Bounds on ground-state correlations in the Hubbard model on the diamond chain with flux π at n = 1/3

Spin-½ electrons move on an infinite one-dimensional lattice with sites A, B and C in each cell. Each cell's bonds, with the far end's cell offset in brackets, are A–B, A–C, B–A(1), with t = 1; C–A(1), with t = −1. Coordination numbers are 4 for A, and 2 for B and C.

  H = −Σ_bonds t T_ij + Σ_sites U d_i,

with T_ij = Σ_σ (c†_iσ c_jσ + h.c.), n_i = n_i↑ + n_i↓ and d_i = n_i↑ n_i↓. Here U = 4. There are n = 1/3 electrons per site, or 1 per cell, and e is the ground-state energy per site. What can be proved about ⟨d(A0)⟩ and ⟨T(A0,B0)⟩ and about other local means, in any ground state averaged over the translations and point symmetries of H? Sites are named by position, so B1 is site B of cell 1.

Bounds and proved ranges are rounded outwards (lower ends down, upper ends up), and a tiny safety margin can shift even round values. Percentages come from the printed numbers.

Averaging also over spin rotations changes none of the means bounded here. The state's expectation values (moments) have the given density, and obey four more kinds of constraint. Minimizing and maximizing a mean over all symmetric moments that do so is a semidefinite program, whose dual certifies the range. Symmetries may change signs of c, so within a type a hopping on a bond of opposite t counts with a minus sign.

Positivity: ⟨O†O⟩ ≥ 0 for every O on one bond, and for all linear combinations of the following. Operators are taken from windows: those of radius 0 to 4, counted in bonds, around the sites A0 B0 hold 2, 6, 9, 12 and 15 sites. The largest supplies c_i; b_i. That of radius 1 supplies S_i; {n_i, n_i²}; c_i c_i; c†_i c_j; c_i c_j; ñ_i c_j; S_i c_j; c†_i c_j c_j; S_i S_j; S_i c_l. Here a pair i, j is a bond; l is two bonds from i; ñ_i = n_i − 1; b_iσ = (2n_i,−σ − 1)c_iσ; S is the spin. Adjoints and all spin components are included. Positivity is also imposed for all O on the sites A0 B0 C0 A1. These involve 839 moments and give e ≥ −0.666668.

Energy: a ground state lies below every trial state. Uncorrelated sites, filled at random so as to minimize just the on-site terms, have energy 0. A Hartree–Fock state (local spins up to 0.25, a net spin of 0.17 per site) gives e ≤ −0.666666. A matrix-product state of bond dimension 4 gives e ≤ −0.666666, with Sᶻ = 1/2 per cell. So the moments' energy is held below −0.666666.

Stationarity: ⟨[H, O]⟩ = 0 for every number-conserving O. A search among O of low degree gave 30 independent equations with no new moments. Examples follow. We write P_ij = c†_i↑ c†_i↓ c_j↓ c_j↑ + h.c., X_ij = Σ_σ (c†_iσ c_jσ + h.c.) n_i,−σ, Y_ij = Σ_σ (c†_iσ c_jσ + h.c.)(n_i,−σ − n_j,−σ)², S_ij = ½ c†_i σ c_j + h.c. (σ being the Pauli matrices) and R_kij = c†_k↑ c†_k↓ (c_i↓ c_j↑ + c_j↓ c_i↑) + h.c.
O = Σ_σ c†_iσ c_jσ − h.c., with i = B1, j = A1, gives after merging equivalent terms
  −2⟨n(A1)⟩ + 2⟨n(B1)⟩ − 4⟨X(A1,B1)⟩ + 4⟨X(B1,A1)⟩ + ⟨T(B0,B1)⟩ − ⟨T(C0,B1)⟩ = 0.
From the best trial state's unrounded means these terms are about −1.00, 0.50, 0.00, 0.00, 0.25 and 0.25, which cancel to two decimals.
O = Σ_σ n_i,−σ c†_iσ c_jσ − h.c., with i = B1, j = A1, gives after merging equivalent terms
  4⟨d(B1)⟩ − ⟨n(A1) n(B1)⟩ + 4⟨S(A1)·S(B1)⟩ + 2⟨P(A1,B1)⟩ − 2⟨X(A1,B1)⟩ + 2⟨X(B1,A1)⟩ + 2⟨Y(A1,B1)⟩ + ⟨X(B0,B1)⟩ − ⟨X(C0,B1)⟩ − 0.5⟨n(B1) T(A1,A2)⟩ + 2⟨S(B1)·S(A1,A2)⟩ + ⟨R(B1,A1,A2)⟩ = 0.
From the best trial state's unrounded means these terms are about 0.000, −0.063, 0.063, 0.000, 0.000, 0.000, 0.000, 0.000, 0.000, 0.063, −0.063 and 0.000, which cancel to three decimals.
O = Σ_σ n_i,−σ c†_iσ c_jσ − h.c., with i = A1, j = B1, gives after merging equivalent terms
  4⟨d(A1)⟩ − ⟨n(A1) n(B1)⟩ + 4⟨S(A1)·S(B1)⟩ + 2⟨P(A1,B1)⟩ + 2⟨X(A1,B1)⟩ − 2⟨X(B1,A1)⟩ + 2⟨Y(A1,B1)⟩ − 0.5⟨n(A1) T(B1,C1)⟩ + 2⟨S(A1)·S(B1,C1)⟩ + ⟨R(A1,B1,C1)⟩ − 0.5⟨n(A1) T(B0,B1)⟩ + 2⟨S(A1)·S(B0,B1)⟩ + ⟨R(A1,B0,B1)⟩ + 0.5⟨n(A1) T(C0,B1)⟩ − 2⟨S(A1)·S(C0,B1)⟩ − ⟨R(A1,C0,B1)⟩ = 0.

Stability: the state is a ground state of H − μN for some chemical potential μ, so ⟨O†[H − μN, O]⟩ ≥ 0. This is imposed for linear combinations of one-site operators from the window of radius 1. Since μ is unknown, they have to conserve N. For Hermitian O it is the sum rule ⟨[O, [H, O]]⟩ ≥ 0:
  O = d(A0) gives 4⟨X(A0,B0)⟩ ≥ 0;
  O = n(A0) gives 4⟨T(A0,B0)⟩ ≥ 0.

The table has the proved ranges as constraints are added, and then as some are weakened again.
constraints | ⟨d(A0)⟩ | ⟨T(A0,B0)⟩ | seconds
single bonds and energy | 0.0000 to 0.1667 | 0.4999 to 0.7072 | <0.1
positivity and energy | 0.0000 to 0.0001 | 0.4999 to 0.5001 | 5
+ stationarity | 0.0000 to 0.0001 | 0.4999 to 0.5001 | 5
+ stability | 0.0000 to 0.0001 | 0.4999 to 0.5001 | 6
no energy ceiling | 0.0000 to 0.2511 | −0.0001 to 0.5001 | 6
no energy ceiling and no stability | 0.0000 to 0.3330 | −0.5001 to 0.5001 | 6

With all constraints, the proved ranges are these, beside uncertified values.
mean | bonds apart | proved range | best trial state | mean field
⟨n(B0)⟩ | 0 | 0.2499 to 0.2501 | 0.2500 | 0.2500
⟨n(A0)⟩ | 0 | 0.4999 to 0.5001 | 0.5000 | 0.5000
⟨d(A0)⟩ | 0 | 0.0000 to 0.0001 | 0.0000 | 0.0000
⟨T(A0,B0)⟩ | 1 | 0.4999 to 0.5001 | 0.5000 | 0.5000
⟨S(A0)·S(B0)⟩ | 1 | 0.0156 to 0.0157 | 0.0156 | 0.0156
⟨S(B0)·S(C1)⟩ | 2 | 0.004 to 0.018 | 0.012 | 0.012
⟨S(B0)·S(C0)⟩ | 2 | 0.0156 to 0.0157 | 0.0156 | 0.0156
⟨S(A0)·S(A1)⟩ | 2 | 0.0624 to 0.0626 | 0.0625 | 0.0625
⟨n(A0) n(B0)⟩ | 1 | 0.0624 to 0.0626 | 0.0625 | 0.0625
⟨n(B0) n(C0)⟩ | 2 | 0.0624 to 0.0626 | 0.0625 | 0.0625
⟨n(A0) n(A1)⟩ | 2 | 0.2497 to 0.2503 | 0.2500 | 0.2500
⟨n(B0) n(C1)⟩ | 2 | 0.022 to 0.078 | 0.047 | 0.047
⟨P(A0,B0)⟩ | 1 | −0.0001 to 0.0001 | 0.0000 | 0.0000

The sign of the spin correlation is ferromagnetic for ⟨S(A0)·S(B0)⟩, ⟨S(B0)·S(C1)⟩, ⟨S(B0)·S(C0)⟩ and ⟨S(A0)·S(A1)⟩. The ranges prove, for instance, ⟨n(A0)⟩ > ⟨n(B0)⟩, ⟨S(A0)·S(A1)⟩ > ⟨S(B0)·S(C1)⟩, ⟨S(A0)·S(A1)⟩ > ⟨S(B0)·S(C0)⟩ and ⟨n(A0) n(A1)⟩ > ⟨n(B0) n(C0)⟩. They exclude none of the mean-field values. The energy itself is known to 0.00030% of the 0.666666 gained over the uncorrelated sites: −0.666668 ≤ e ≤ −0.666666.